The best shape of cluster for the Hubbard model on the NbO net at n = 1

Spin-½ electrons move on an infinite three-dimensional lattice with sites A, B and C in each cell. Each cell's bonds, with the far end's cell offset in brackets, are B–A(1,0,0), C–A(1,0,0), A–B(0,1,0), C–B(0,1,0), A–C(0,0,1), B–C(0,0,1). Each site has four bonds.

  H = −Σ_bonds t T_ij + Σ_sites (U/2) q_i²,

with T_ij = Σ_σ (c†_iσ c_jσ + h.c.) and q_i = n_i − 1. Here t = 1 and U = 6. There is n = 1 electron per site, and e is the ground-state energy per site.

Which of these clusters of seven sites gives the highest lower bound on e? Sites are named by position, so B100 is site B of cell (1,0,0).
  (a) A000 B000 A001 B001 C001 C002 B011
  (b) A000 B000 C000 C001 B010 B011 A101
  (c) A000 A001 B001 C001 B011 A101 A111
  (d) A000 B000 C000 C001 B010 B011 A111
  (e) A000 B000 C001 B010 C011 A100 A111
  (f) A000 B000 C000 C001 B010 B011 C011
  (g) A000 B000 A001 C001 B011 A101 A111
  (h) A000 B000 C001 B010 B011 A101 B111
  (i) A000 B000 C000 C001 B010 B011 A100

Bounds are rounded outwards (lower ones down, upper ones up), and a tiny safety margin can shift even round values. Gaps come from the printed numbers.

Averaging a ground state over the lattice's symmetries keeps its energy and gives equivalent terms equal means. All sites are equivalent. So if a cluster operator h has the same total coefficient, for each type of term, as one cell of H, then 3e = ⟨h⟩, which is at least the lowest level λ of h over all sectors of particle number and Sᶻ. Particle–hole symmetry makes a chemical potential unnecessary. A cluster's means refer to the lowest state of h, or to a mixture if there are several. A cell has six bonds, so with the sites numbered as listed, equal weights are:
cluster | bonds | shape | weight of a bond | of a site
(a) | 15 25 36 37 46 57 | tree | 1 | 3/7
(b) | 14 15 24 35 46 47 | tree | 1 | 3/7
(c) | 14 25 36 45 46 57 | tree | 1 | 3/7
(d) | 14 15 24 35 46 67 | tree | 1 | 3/7
(e) | 13 14 23 26 45 57 | path | 1 | 3/7
(f) | 14 15 24 35 46 57 | tree | 1 | 3/7
(g) | 14 24 35 45 46 57 | tree | 1 | 3/7
(h) | 13 14 23 35 36 67 | tree | 1 | 3/7
(i) | 14 15 24 27 35 37 46 | 6-ring, one dangling site | 6/7 | 3/7

Upper bounds come from trial states. Uncorrelated sites, filled at random so as to minimize just the on-site terms, have energy 0. A Hartree–Fock state in a doubled cell (local spins up to 0.40, hardly any net spin) gives e ≤ −0.6135. Separate rods holding 13/18 of the bonds, in matrix-product states of bond dimension 50, give e ≤ −0.4926. A gap is the distance from a lower bound to −0.6135, relative to the energy 0.6135 gained over the uncorrelated sites.

N lists the particle numbers in one optimal mixture, with uncertified probabilities.
cluster | equal weights | optimized weights | gap | N | seconds
(a) | −1.5107 | −1.2367 | 102% | 7 (0.86), 8 (0.14) | 2
(b) | −1.3698 | −0.9966 | 62% | 6 (0.04), 7 (0.92), 8 (0.04) | 2
(c) | −1.4988 | −1.1796 | 92% | 6 (0.06), 7 (0.88), 8 (0.06) | 2
(d) | −1.5337 | −1.2264 | 99.9% | 7 | 2
(e) | −1.5619 | −1.4361 | 134% | 7 | 0.8
(f) | −1.3861 | −1.1773 | 92% | 5 (0.006), 6 (0.030), 7 (0.928), 8 (0.030), 9 (0.006) | 1
(g) | −1.3449 | −0.9871 | 61% | 7 (0.998), others (0.002) | 2
(h) | −1.4880 | −0.9936 | 62% | 6 (0.13), 7 (0.73), 8 (0.14) | 2
(i) | −1.3853 | −1.2251 | 99.7% | 7 | 1

Cluster (g) is best either way. More bonds do not settle it: (i) has 7, against 6 in (g). Reweighting helps (h) most, by 0.4944.

The weights of (e) round to
  h = −3.11(T_13 + T_14)/2 − 2.12(T_23 + T_45)/2 − 0.77(T_26 + T_57)/2 + 2.56 q_1² + 2.28(q_2² + q_5²)/2 + 4.17(q_3² + q_4²)/2 − 0.01(q_6² + q_7²)/2.
With 0, 1, 2, … electrons the lowest levels are about 9.00, 4.32, 0.65, −1.57, −3.23, −4.02, −4.295, −4.308, −4.295, −4.02, −3.23, −1.57, 0.65, 4.32, 9.00. The proved minimum gives e ≥ −4.3081/3 ≥ −1.4361.

The weights of (h) round to
  h = −3.06(T_13 + T_36)/2 − 0.1(T_14 + T_67)/2 − 2.84(T_23 + T_35)/2 + 0.84(q_1² + q_6²)/2 + 0.12(q_2² + q_5²)/2 + 8.07 q_3² − 0.03(q_4² + q_7²)/2.
The levels are about 9.00, −0.06, −2.44, −2.76, −2.933, −2.979, −2.980, −2.981, −2.980, −2.979, −2.933, −2.76, −2.44, −0.06, 9.00. The proved minimum gives e ≥ −2.9809/3 ≥ −0.9937. A separate certificate, not shown, has less rounded coefficients, and its own minimum over all particle numbers gives −0.9936.

For (g), h is the sum over rows of the coefficient times the average of the operators.
operators | equal share | mean at equal shares (uncertified) | optimized coefficient, rounded
T_ij, total −6:
  T_14, T_24, T_46 | 1/2 | 0.98 | −4.12
  T_35, T_57 | 1/3 | 1.17 | −0.24
  T_45 | 1/6 | 0.64 | −1.64
q_i², total 9:
  q_1², q_2², q_6² | 3/7 | 0.15 | 0.25
  q_3², q_7² | 2/7 | 0.18 | 0
  q_4² | 1/7 | 0.36 | 7.64
  q_5² | 1/7 | 0.32 | 1.11
The levels are about 9.00, 0.34, −2.24, −2.76, −2.85, −2.91, −2.961, −2.961, −2.961, −2.91, −2.85, −2.76, −2.24, 0.34, 9.00. The proved minimum gives e ≥ −2.9611/3 ≥ −0.9871. Equal weights let ⟨T_35⟩ exceed ⟨T_45⟩ by 0.53, and the optimum brings both to about 0.82.

The gap 0.3736 of (g) splits among the terms of H by the difference of their uncertified means:
term | coefficient per site | mean in the bound | in the best trial state | part of the gap
T_ij | −2 | 0.82154 | 0.57309 | 0.497
q_i² | 3 | 0.21869 | 0.17754 | −0.123

Two shapes can share H, each adding its own λ. Pairing (g) with (a), (b), (c), (d), (e), (f), (h) or (i) gains nothing at this precision.

Result: −0.9871 ≤ e ≤ −0.6135, a gap of 61%. The lower bound comes from cluster (g), as worked above.

With U set to zero, the optimized bounds become (a) −2.3095, (b) −2.0001, (c) −2.3095, (d) −2.3095, (e) −2.6132, (f) −2.2628, (g) −2.0001, (h) −2.0001 and (i) −2.3095, so now (b), (g) and (h) tie for best.